The ground-state spin of Fe₅Cr₃ as an 8-site fragment of the triangular lattice

Sites 1, 3, 4, 7, 8 are Fe³⁺ (s = 5/2); sites 2, 5, 6 are Cr³⁺ (s = 3/2). H = Σ J Sᵢ·Sⱼ over 9 bonds (model values, cm⁻¹):
J = 50 on 1–3, 3–4, 7–8
J = 12 on 1–2, 2–3, 2–4, 3–5, 6–7
J = 10 on 5–6
Without diagonalizing, which total spin from 0 to 17 has the least energy E(S)? M is the total Sᶻ.

Bounds are rounded outwards (lower ones down, upper ones up). Differences and the percentage come from the printed bounds.

Lieb–Mattis fails on the loop 1–2–3–1, with its 3 antiferromagnetic bonds. A best collinear state turns 2, 3, 6, 8 down and frustrates 2–3, for an energy −1185 + 2×45 = −1095 and |M| = 1.

S(A) sums the spins on the sites A, and a ⊗ b → c gives the sizes of two spins and of their sum. In a coupled state Sᵢ acts as gᵢS(A) (projection theorem), with g = 1 at first. Joining A to B adds the energy K times the product S(A)·S(B), where K = Σ J gᵢgⱼ over the bonds between them:
  Align S(1,4) to 5: g = 1/2.
  Align S(6,8) to 4: g = 3/8 for s = 3/2 and 5/8 for s = 5/2.
  S(6,8) with S₇, 4 ⊗ 5/2 → 3/2: product (3.75 − 20 − 8.75)/2 = −12.5, K = 12×(3/8) + 50×(5/8) = 35.75, energy −446.875; g scales by (20 − 12.5)/3.75 = 2 and −1.
  S₂ with S(6,7,8), 3/2 ⊗ 3/2 → 3: product (12 − 3.75 − 3.75)/2 = 2.25, K = 0, energy 0; g scales by 1/2 and 1/2.
  S(1,4) with S₃, 5 ⊗ 5/2 → 5/2: product (8.75 − 30 − 8.75)/2 = −15, K = 2×50×(1/2) = 50, energy −750; g scales by (30 − 15)/8.75 = 12/7 and −5/7.
  S(1,3,4) with S₅, 5/2 ⊗ 3/2 → 4: product (20 − 8.75 − 3.75)/2 = 3.75, K = 12×(−5/7) = −60/7, energy −225/7; g scales by (8.75 + 3.75)/20 = 5/8 and 3/8.
  S(1,3,4,5) with S(2,6,7,8), 4 ⊗ 3 → 1: product (2 − 20 − 12)/2 = −15, K = 2×12×(1/2)×(15/28) + 12×(−25/56)×(1/2) + 10×(3/8)×(3/8) = 165/32, energy −2475/32.
So min E ≤ −446.875 − 750 − 225/7 − 2475/32 < −1306.3, with S = 1. A matrix-product state certifies E(1) ≤ −1338. Any sector with a lower bound above that is out.

Split H − 27M into solvable pieces, whose minima add up to a lower bound. M′ is a piece's own M:
  S₁·S₂ − 3M′ is least at 5/2 ⊗ 3/2 → 2: −3.25 − 3×2 = −9.25; likewise S₂·S₄
  10 S₅·S₆ − 27M′ is least at 3/2 ⊗ 3/2 → 2: 10×(−0.75) − 27×2 = −61.5
  38 S₇·S₈ − 27M′ is least at 5/2 ⊗ 5/2 → 0: 38×(−8.75) − 27×0 = −332.5
  27 S₃·S(1,4) − 6M′ is least at 5/2 ⊗ 5 → 5/2: 27×(−15) − 6×(5/2) = −420
  12 S₃·S(1,4,5) is least at 5/2 ⊗ 13/2 → 4: 12×(−18.75) = −225
  12 S₇·S(6,8) is least at 5/2 ⊗ 4 → 3/2: 12×(−12.5) = −150
  3 S(1,2,3)² − 3M′ is least at spin 1/2: 3×0.75 − 3×(1/2) = 0.75; likewise S(2,3,4)²
  5 S(1,4)·S(2,3) − 15M′ is least at 5 ⊗ 4 → 2: 5×(−22) − 15×2 = −140
Bonds in several pieces get their full J: 6 + 5 + 1 = 12 on 1–2; 27 + 12 + 6 + 5 = 50 on 1–3; 2×6 = 12 on 2–3; 38 + 12 = 50 on 7–8 (and bonds equivalent by symmetry). The pieces' fields total 15 + 6 + 2×3 = 27 on 1, 3, 4; 15 + 4×3 = 27 on 2; 27 on 5, 6, 7, 8. Subtract the squares' s(s+1) terms, 127.5. The sum is −2×9.25 − 61.5 − 332.5 − 420 − 225 − 150 + 2×0.75 − 140 − 127.5 = −1473.5, so at M = S, E(S) ≥ −1473.5 + 27S. That reaches −1338 at S ≈ 5.02, and excludes S ≥ 6.

A moment bound minimizes ⟨H⟩ requiring only ⟨O†O⟩ ≥ 0 for spin polynomials O of a given degree (at degree 3, scalars and vectors on connected sites), and that S² acts as S(S+1) in the moments used. Optimality adds two facts about a sector's lowest state: ⟨[H, Sᵢ·Sⱼ×Sₖ]⟩ = 0, and ⟨[O, [H, O]]⟩ ≥ 0 for O = Σ c Sᵢ·Sⱼ. Certified bounds on E(S) (costs are for S = 1), with a dash where one wasn't run:
S | multiplets | degree 1 (22 moments, <0.1 s) ≥ | degree 2 (296, 0.1 s) ≥ | + optimality (296, 0.5 s) ≥ | + degree 3 (719, 0.9 s) ≥ | trial ≤
0 | 1114 | −1499.9 | −1298.6 | −1298.4 | −1296.4 | −1296.0
1 | 3190 | −1554.2 | −1339.6 | −1339.5 | −1338.2 | −1338.0
2 | 4840 | −1545.4 | −1332.6 | −1332.5 | −1330.1 | −1329.7
3 | 5880 | −1531.4 | −1318.8 | – | – | –
4 | 6246 | −1511.5 | −1297.7 | – | – | –
5 | 5994 | −1485.2 | −1269.2 | – | – | –
The spins not listed are already excluded.

Degree 1 removes none; degree 2 removes S = 0 and 2 to 5. E(1) is enclosed to 0.2 cm⁻¹ (0.015% of 1338). So the ground state has S = 1, as the collinear state suggests. The lowest level of another spin lies between −1330.1 + 1338 = 7.9 and −1329.7 + 1338.2 = 8.5 cm⁻¹ higher.

Uncertified mean ⟨Sᶻᵢ⟩ at M = S = 1 in the last relaxation (trial state in brackets): 1.39 (1.38) on {1,4}, −0.73 (−0.73) on {2}, −1.20 (−1.20) on {3}, 0.88 (0.88) on {5}, −0.68 (−0.68) on {6}, 0.63 (0.63) on {7}, −0.67 (−0.67) on {8}. Over all sites they add up to M, apart from rounding.